An organic radical with 7 nuclei, in a field

An electron spin 1/2 has H = 6 Sᶻ + Σ A S·I (model values, MHz) with 1 × ¹³C (I = 1/2, A = 12), 2 × ¹⁹F (I = 1/2, A = 3) and 4 × ¹H (I = 1/2, A = 1). Bound the lowest energy E at M = Sᶻ + Σ Iᶻ = −2, 0 and 2.

Bounds are rounded outwards (lower ones down, upper ones up), and the pieces' minima and the coefficients in Hψ/ψ are rounded down. Gains and percentages come from the printed bounds.

A star of bonds has no sign problem, so by Perron–Frobenius each group's total spin K is maximal in the lowest state, K = (1/2, 1, 2). Give each a piece A S·K + βSᶻ − μm, with m = Sᶻ + Kᶻ. These sum to H − μM if Σβ = 6 + 2μ, and then E ≥ μM + the sum of their minima. Their lower Breit–Rabi levels are −A/4 − μm − ½√(A²(K+½)² + 2Aβm + β²), or AK/2 ± β/2 − μm in the stretched states m = ±(K+½). With μ = 0, β = (6, 0, 0) gives E ≥ −9.709 − 3.000 − 1.500 = −14.209 at every M.

Barta's bound is E ≥ min Hψ/ψ for any ψ > 0, with the off-diagonal elements made negative. View a group as 2K qubits with n up, and take ψ = Π zⁿ. To the diagonal energy, flip-flops add −Σ|A|z(2K − n)/2 with the electron up, and −Σ|A|n/(2z) with it down.

M = −2. The basis state Sᶻ = −1/2, Kᶻ = (1/2, 0, −2) gives E ≤ −(6 + 12×1/2 − 1×2)/2 = −5. With μ = −1.5 the minima are:
  A = 12, β = 0, at m = 0: −3 − ½√(12² + 0²) ≥ −9.000
  A = 3, β = 1.5, at m = −1/2: −0.75 − 0.75 − ½√(4.5² − 4.5 + 1.5²) ≥ −3.622
  A = 1, β = 1.5, at m = −5/2 (stretched): 1 − 0.75 − 3.75 ≥ −3.500
So E ≥ −9.000 − 3.622 − 3.500 + 3 = −13.122. With z = (1.2, 0.82, 0.18), Hψ/ψ is at least:
  electron up, Σn = 1: −12.52 + 13.2n₁ + 2.73n₂ + 0.59n₃, least at (0, 0, 1): −11.93
  electron down, Σn = 2: 2.5 − 11n₁ − 3.33n₂ − 3.278n₃, least at (1, 1, 0): −11.83
So E ≥ −11.93 by Barta. Diagonalizing 8 states certifies [−9.8163, −9.8162], with ⟨Kᶻ⟩ ≈ (0.13, −0.13, −1.86).

M = 0. The basis state Sᶻ = −1/2, Kᶻ = (1/2, 1, −1) gives E ≤ −(6 + 12×1/2 + 3×1 − 1×1)/2 = −7. With μ = −0.2 the minima are:
  A = 12, β = 4, at m = 0: −3 − ½√(12² + 4²) ≥ −9.325
  A = 3, β = 0.6, at m = −1/2: −0.75 − 0.1 − ½√(4.5² − 1.8 + 0.6²) ≥ −3.019
  A = 1, β = 1, at m = −1/2: −0.25 − 0.1 − ½√(2.5² − 1 + 1²) ≥ −1.600
So E ≥ −9.325 − 3.019 − 1.600 = −13.944. With z = (1.36, 1.36, 1.36), Hψ/ψ is at least:
  electron up, Σn = 3: −17.46 + 14.16n₁ + 3.54n₂ + 1.18n₃, least at (0, 0, 3): −13.92
  electron down, Σn = 4: 2.5 − 10.412n₁ − 2.603n₂ − 0.868n₃, least at (1, 2, 1): −13.986
So E ≥ −13.986 by Barta. Diagonalizing 12 states certifies [−10.6040, −10.6039], with ⟨Kᶻ⟩ ≈ (0.26, 0.78, −0.79).

M = 2. The basis state Sᶻ = −1/2, Kᶻ = (1/2, 1, 1) gives E ≤ −(6 + 12×1/2 + 3×1 + 1×1)/2 = −8. With μ = 0 the minima are:
  A = 12, β = 6, at m = 0: −3 − ½√(12² + 6²) ≥ −9.709
  A = 3, β = 0, at m = −1/2: −0.75 − ½√(4.5² + 0²) ≥ −3.000
  A = 1, β = 0, at m = −3/2: −0.25 − ½√(2.5² + 0²) ≥ −1.500
So E ≥ −9.709 − 3.000 − 1.500 = −14.209. With z = (1.7, 2.5, 9.5), Hψ/ψ is at least:
  electron up, Σn = 5: −39.2 + 16.2n₁ + 5.25n₂ + 5.25n₃, least at (0, 2, 3): −12.95
  electron down, Σn = 6: 2.5 − 9.53n₁ − 2.1n₂ − 0.553n₃, least at (1, 2, 3): −12.889
So E ≥ −12.95 by Barta. Diagonalizing 8 states certifies [−11.1442, −11.1441], with ⟨Kᶻ⟩ ≈ (0.32, 0.92, 1.06).

Each bound's distance from the upper end of E's enclosure, relative to that end's gain below the basis state. The last two bounds optimize a log ψ that is quadratic in the n's:
M | gain | pieces | Barta | quadratic, lower | quadratic, upper
−2 | 4.8162 | 69% | 44% | −9.8163 (<0.01%) | −9.8162 (<0.01%)
0 | 3.6039 | 93% | 94% | −10.71 (2.9%) | −10.5971 (0.19%)
2 | 3.1441 | 97.5% | 57% | −11.1442 (<0.01%) | −11.1441 (<0.01%)